Lowest level of a T-shaped junction of two quantum wells with 450 meV barriers

In this cross-section the outer rectangles reach to infinity. The inner column is 6 nm wide, and the inner row is 6 nm high.

 1   2   3
[4] [5] [6]
 7  [8]  9

Brackets mark the well material, with V = 0 and effective mass m = 0.025. Elsewhere V = 450 meV and m = 0.067. Bound the lowest level E of −∇·c∇ + V in the plane, where c = (38.1/m) meV·nm², and its binding energy below the continuum of the quantum wells. Then bound the probabilities of some well-occupied rectangles.

Bounds, including those on the binding energy and probabilities, are rounded outwards (lower ones down, upper ones up). Gaps, binding energies and the probabilities' ranges come from the printed bounds.

In meV and nm, c = 1524 in the well and 568.7 outside. Motion along any one column or row costs at least that line's one-dimensional lowest level ε.

line | well widths | ε ≥
column 1, 4, 7 | 6 nm | 112.2
column 2, 5, 8 | unbounded | 0
column 3, 6, 9 | 6 nm | 112.2
row 1, 2, 3 | no well | 450
row 4, 5, 6 | unbounded | 0
row 7, 8, 9 | 6 nm | 112.2

The outermost lines put the continuum's edge between 112.271 and 112.272. With ε as the potential along the other axis, and the smaller c throughout, the adiabatic bound is E ≥ 47.2 by columns and 59.9 by rows. Hard walls around a 6 nm strip give E ≤ 1524×π²/36 ≤ 417.9, too high to show binding.

Hersch's method gives each shared border its own number p, and adds p∫ψ² over that border to the energy on one side and −p∫ψ² on the other, which changes nothing in total. Each rectangle then separates into intervals with these Robin coefficients at their ends (c∂ψ/∂n + pψ = 0), and E is at least the lowest rectangle's level. The table gives each interval's two coefficients and its ground state, with rounded constants and coordinates measured within the rectangle, and adds up the exact levels, each rounded down.

rectangle | x ends: ground state | y ends: ground state | level ≥
1 | (open, −30): exp(0.0528x) | (−450, open): exp(−0.791y) | 450 − 1.6 − 356.2 = 92.2
2 | (30, 30): cos(0.129x − 0.39) | (−450, open): exp(−0.791y) | 450 + 9.4 − 356.2 = 103.2
3 | (−30, open): exp(−0.0528x) | (−450, open): exp(−0.791y) | 450 − 1.6 − 356.2 = 92.2
4 | (open, −90): exp(0.0591x) | (280, 450): cos(0.250y − 0.63) | −5.4 + 95.4 = 90.0
5 | (90, 90): cos(0.136x − 0.41) | (80, 450): cos(0.203y − 0.25) | 28.3 + 63.0 = 91.3
6 | (−90, open): exp(−0.0591x) | (280, 450): cos(0.250y − 0.63) | −5.4 + 95.4 = 90.0
7 | (open, −350): exp(0.615x) | (open, −280): exp(0.492y) | 450 − 215.5 − 137.9 = 96.6
8 | (350, 350): cos(0.249x − 0.75) | (open, −80): exp(0.0525y) | 94.1 − 4.2 = 89.9
9 | (−350, open): exp(−0.615x) | (open, −280): exp(0.492y) | 450 − 215.5 − 137.9 = 96.6

Hence E ≥ 89.9, set by rectangle 8. Subdividing tightens this. Each row below uses the optimal p on its grid for the lower bound, and Rayleigh–Ritz with piecewise biquadratic functions for the upper one. Those end in exponential tails.

parts per inner side | per open side | numbers p | lower | upper | gap/binding | time
1 | 1 | 12 | 90.7 | 127.4 | 300% | 7 ms
2 | 2 | 60 | 99.0 | 101.9 | 24% | 10 ms
4 | 4 | 264 | 99.75 | 100.10 | 2.9% | 40 ms
8 | 8 | 1104 | 99.949 | 100.036 | 0.71% | 0.2 s
16 | 17 | 4900 | 100.007 | 100.029 | 0.18% | 0.8 s

It binds by 12.242 to 12.265 meV (the table divides by the first), where the adiabatic bound allows 52.4 and the certificate 22.4.

Add a potential ±v where the ground state has probability P. As a trial state it gives E(±v) ≤ E ± vP, so with E ≤ 100.029, Hersch's lower bounds on E(+v) and E(−v) confine P.

place | v | E(+v) ≥ | E(−v) ≥ | proved range of P | best trial state
8 | 5 | 101.169 | 98.544 | 22.8% to 29.7% | 26.1%
5 | 5 | 101.164 | 98.677 | 22.7% to 27.1% | 24.9%
4 | 5 | 100.860 | 98.863 | 16.6% to 23.4% | 19.8%
7 | 5 | 100.098 | 99.797 | 1.3% to 4.7% | 3.0%
the barrier | 5 | 100.419 | 99.475 | 7.8% to 11.1% | 9.5%